Building Bazley's bound for ¹Σg⁺, ³Σu⁺ and ¹Σu⁺ in B₃¹³⁺ (line, R = 0.6 bohr)

Two electrons move in the continuum around fixed nuclei: B(1), B(2) and B(3) lie on a line in that order, with spacing R, where R = 0.6. In atomic units Ĥ = h₁ + h₂ + 1/r₁₂, with h = −∇²/2 − 5/r_B(1) − 5/r_B(2) − 5/r_B(3). Energies omit the nuclear repulsion, 2·25/0.6 + 25/1.2 ≈ 104.167. The point group is D∞h, of whose rotations about the z axis only multiples of 45° are used to sort the states. In each of the sectors ¹Σg⁺ (totally symmetric), ³Σu⁺ (transforming like z) and ¹Σu⁺, the levels are E₀ ≤ E₁ ≤ …, with each multiplet counted once. Which configurations carry the lower bound on E₀?

Bounds are rounded outwards (lower ones down, upper ones up). Gaps and percentages come from the printed numbers.

The states of h below −5.15 are counted by the eigenvalues above 1 of its Birman–Schwinger kernel. Expanding that in 1950 Sturmians, with a bound on the rest, shows that eigenvalue number 32 is at most 0.978, so there are only 31: 6×σg + 5×σu + 4×πu + 2×πg + 2×δg + δu + φu. Gaussian orbitals |i⟩ approximate those, and πg + πu + σg + σu more, marked °, allow for correlation. Bounds on their residuals prove h ≥ Σ eᵢ|i⟩⟨i| − 5.15(1 − P), where P projects on all 37. These are the main ones used below, with their radius about the centre of charge, their mean inverse distance from each kind of centre (which shows where they sit) and their e:

orbital | √⟨r²⟩ | ⟨1/r_B(1)⟩ | ⟨1/r_B(2)⟩ | e
1σg | 0.392 | 1.98 | 4.47 | −29.929
1σu | 0.629 | 3.02 | 1.82 | −25.037
2σg | 0.631 | 2.86 | 2.80 | −21.720
1πu | 0.663 | 1.38 | 1.92 | −15.427
3σg | 0.89 | 1.22 | 1.59 | −12.387
1πg | 0.89 | 1.37 | 1.33 | −11.602
2σu | 1.0 | 1.39 | 1.46 | −10.847
3σu | 1.0 | 1.51 | 1.27 | −9.378
5σg | 1.6 | 0.76 | 0.86 | −6.930
4σu | 1.8 | 0.77 | 0.81 | −6.172
7σg° | 0.92 | 1.98 | 4.58 | −2.220
6σu° | 1.1 | 2.31 | 1.99 | −2.044

Without repulsion a configuration has its bare energy, the sum of its e. A state with an electron outside P is only known to lie above −29.929 − 5.15 = −35.079, a ceiling on every bound from these orbitals. Bazley's projection restores part of the repulsion: by Cauchy–Schwarz, 1/r₁₂ is at least the operator that is (Q r₁₂ Q)⁻¹ on a set Q of configurations and 0 elsewhere, so that replacement lowers every level. A bound is set either by an eigenvalue of the matrix inside Q or by something left outside. Q starts from the lowest configuration. Each later step adds the lowest one outside if that holds the bound down, and otherwise the one that gains most at that step. The first few give a certificate: with their bare energies D on a diagonal and a rounded matrix M ≥ Q r₁₂ Q, completing squares in D + M⁻¹ − x leaves as many negative ones as there are eigenvalues below x. That is done with the exact M⁻¹ and shown rounded, without terms under 0.0005, and rounding M and x can leave it a little below the table's row for the same configurations. The conclusions use each table's last row, and not these short certificates.

¹Σg⁺ has 7·8/2 (σg⊗σg) + 6·7/2 (σu⊗σu) + 5·6/2 (πu⊗πu) + 3·4/2 (πg⊗πg) + 2·3/2 (δg⊗δg) + 1·2/2 (δu⊗δu) + 1·2/2 (φu⊗φu) = 75 configurations. From above, 256 correlated Gaussians give −57.2398, which leaves 2.6182 to recover from bare (1σg)².

added to Q | its bare energy | bound set by | E₀ ≥ | recovered
(1σg)² | −29.929 − 29.929 = −59.858 | Q's matrix | −57.841 | 77.0%
1σg 2σg | −29.929 − 21.720 = −51.649 | Q's matrix | −57.702 | 82.3%
1σg 3σg | −29.929 − 12.387 = −42.316 | Q's matrix | −57.671 | 83.5%
(1σu)² | −25.037 − 25.037 = −50.074 | Q's matrix | −57.638 | 84.8%
(2σg)² | −21.720 − 21.720 = −43.440 | Q's matrix | −57.599 | 86.3%
1σg 7σg° | −29.929 − 2.220 = −32.149 | Q's matrix | −57.585 | 86.8%
1σg 5σg | −29.929 − 6.930 = −36.859 | Q's matrix | −57.571 | 87.4%
all 75 |  | Q's matrix | −57.439 | 92.4%

For the first three, with x = −57.673:

rows of M | rows of M⁻¹, to four decimals | diagonal of D + M⁻¹ − x
0.496  −0.160  −0.080 | 2.2284  0.5597  0.1968 | 0.0434
−0.160  0.637  0.000 | 0.5597  1.7105  0.0494 | 7.7345
−0.080  0.000  0.906 | 0.1968  0.0494  1.1211 | 16.4781

The quadratic form is about 16.478(v₃ + 0.012v₁ + 0.003v₂)² + 7.734(v₂ + 0.072v₁)² + 0.0007v₁². Outside Q nothing is below (1σu)² at −50.074, so E₀ ≥ −57.673, against the table's −57.671.

³Σu⁺ has 7·6 (σg⊗σu) + 5·3 (πu⊗πg) + 2·1 (δg⊗δu) = 59 configurations. From above, 256 correlated Gaussians give −53.5510, which leaves 1.4150 to recover from bare 1σg 1σu.

added to Q | its bare energy | bound set by | E₀ ≥ | recovered
1σg 1σu | −29.929 − 25.037 = −54.966 | Q's matrix | −53.727 | 87.6%
1σu 2σg | −25.037 − 21.720 = −46.757 | Q's matrix | −53.651 | 92.9%
1σg 2σu | −29.929 − 10.847 = −40.776 | Q's matrix | −53.637 | 93.9%
2σg 2σu | −21.720 − 10.847 = −32.567 | Q's matrix | −53.624 | 94.8%
2σg 6σu° | −21.720 − 2.044 = −23.764 | Q's matrix | −53.621 | 95.1%
2σg 4σu | −21.720 − 6.172 = −27.892 | Q's matrix | −53.617 | 95.3%
2σg 3σu | −21.720 − 9.378 = −31.098 | Q's matrix | −53.614 | 95.5%
all 59 |  | Q's matrix | −53.593 | 97.0%

For the first three, with x = −53.639:

rows of M | rows of M⁻¹, to four decimals | diagonal of D + M⁻¹ − x
0.808  −0.237  −0.106 | 1.3396  0.2934  0.1216 | 0.0126
−0.237  1.057  0.061 | 0.2934  1.0136  −0.0301 | 7.8956
−0.106  0.061  1.021 | 0.1216  −0.0301  0.9938 | 13.8568

The quadratic form is about 13.857(v₃ + 0.009v₁ − 0.002v₂)² + 7.896(v₂ + 0.037v₁)² + 0.0006v₁². Outside Q nothing is below 1σg 3σu at −39.307, so E₀ ≥ −53.639, against the table's −53.637.

¹Σu⁺ has 7·6 (σg⊗σu) + 5·3 (πu⊗πg) + 2·1 (δg⊗δu) = 59 configurations. From above, 256 correlated Gaussians give −52.7442, which leaves 2.2218 to recover from bare 1σg 1σu.

added to Q | its bare energy | bound set by | E₀ ≥ | recovered
1σg 1σu | −29.929 − 25.037 = −54.966 | Q's matrix | −53.175 | 80.6%
1σu 2σg | −25.037 − 21.720 = −46.757 | Q's matrix | −53.092 | 84.3%
1σg 2σu | −29.929 − 10.847 = −40.776 | Q's matrix | −53.037 | 86.8%
1σu 3σg | −25.037 − 12.387 = −37.424 | Q's matrix | −53.020 | 87.6%
1σg 4σu | −29.929 − 6.172 = −36.101 | Q's matrix | −53.006 | 88.2%
1σg 6σu° | −29.929 − 2.044 = −31.973 | Q's matrix | −52.993 | 88.8%
1πu 1πg | −15.427 − 11.602 = −27.029 | Q's matrix | −52.984 | 89.2%
all 59 |  | Q's matrix | −52.928 | 91.7%

For the first three, with x = −53.041:

rows of M | rows of M⁻¹, to four decimals | diagonal of D + M⁻¹ − x
0.559  −0.127  −0.148 | 1.9541  0.4441  0.2429 | 0.0291
−0.127  0.503  0.102 | 0.4441  2.1308  −0.1510 | 8.4148
−0.148  0.102  1.004 | 0.2429  −0.1510  1.0472 | 13.3122

The quadratic form is about 13.312(v₃ + 0.018v₁ − 0.011v₂)² + 8.413(v₂ + 0.053v₁)² + 0.0010v₁². Outside Q nothing is below 1σg 3σu at −39.307, so E₀ ≥ −53.041, against the table's −53.037.

Taking out of the full Q every configuration with an orbital of one symmetry lowers the bounds by:

orbitals | ¹Σg⁺ | ³Σu⁺ | ¹Σu⁺
σg | 2.419 (to bare (1σg)²) | 1.373 (to bare 1σg 1σu) | 2.038 (to bare 1σg 1σu)
σu | 0.088 | 1.373 (to bare 1σg 1σu) | 2.038 (to bare 1σg 1σu)
πu | 0.056 | 0.008 | 0.038
πg | 0.008 | 0.008 | 0.038
δg | 0.001 | under 0.001 | under 0.001
δu | under 0.001 | under 0.001 | under 0.001
φu | under 0.001 | unused | unused

The full bounds took 34 s. In the vector that attains each (uncertified), the slack comes from the projected repulsion and from replacing h by e. Those two parts reach from the unrounded bound up to that vector's own true energy, and so need not add up to the gap to the Gaussians' upper bound. That gap is also given relative to the ionization energy (the ion's ground energy, from a separate trial function, less this level's upper bound: −29.921 + 57.239 = 27.318 for ¹Σg⁺, −29.921 + 53.551 = 23.630 for ³Σu⁺, −29.921 + 52.744 = 22.823 for ¹Σu⁺).

sector | leading weights | true − projected repulsion | ⟨h₁ + h₂⟩ − bare | gap
¹Σg⁺ | (1σg)² 0.990, 1σg 2σg 0.0069, (1σu)² 0.0017 | 2.5243 − 2.3215 = 0.2028 | 0.0159 | 0.1992 (0.73%)
³Σu⁺ | 1σg 1σu 0.997, 1σu 2σg 0.0019, 1σg 2σu 0.00013 | 1.3810 − 1.3525 = 0.0285 | 0.0151 | 0.0420 (0.18%)
¹Σu⁺ | 1σg 1σu 0.995, 1σu 2σg 0.0035, 1σg 2σu 0.00073 | 2.1815 − 1.9915 = 0.1900 | 0.0157 | 0.1838 (0.81%)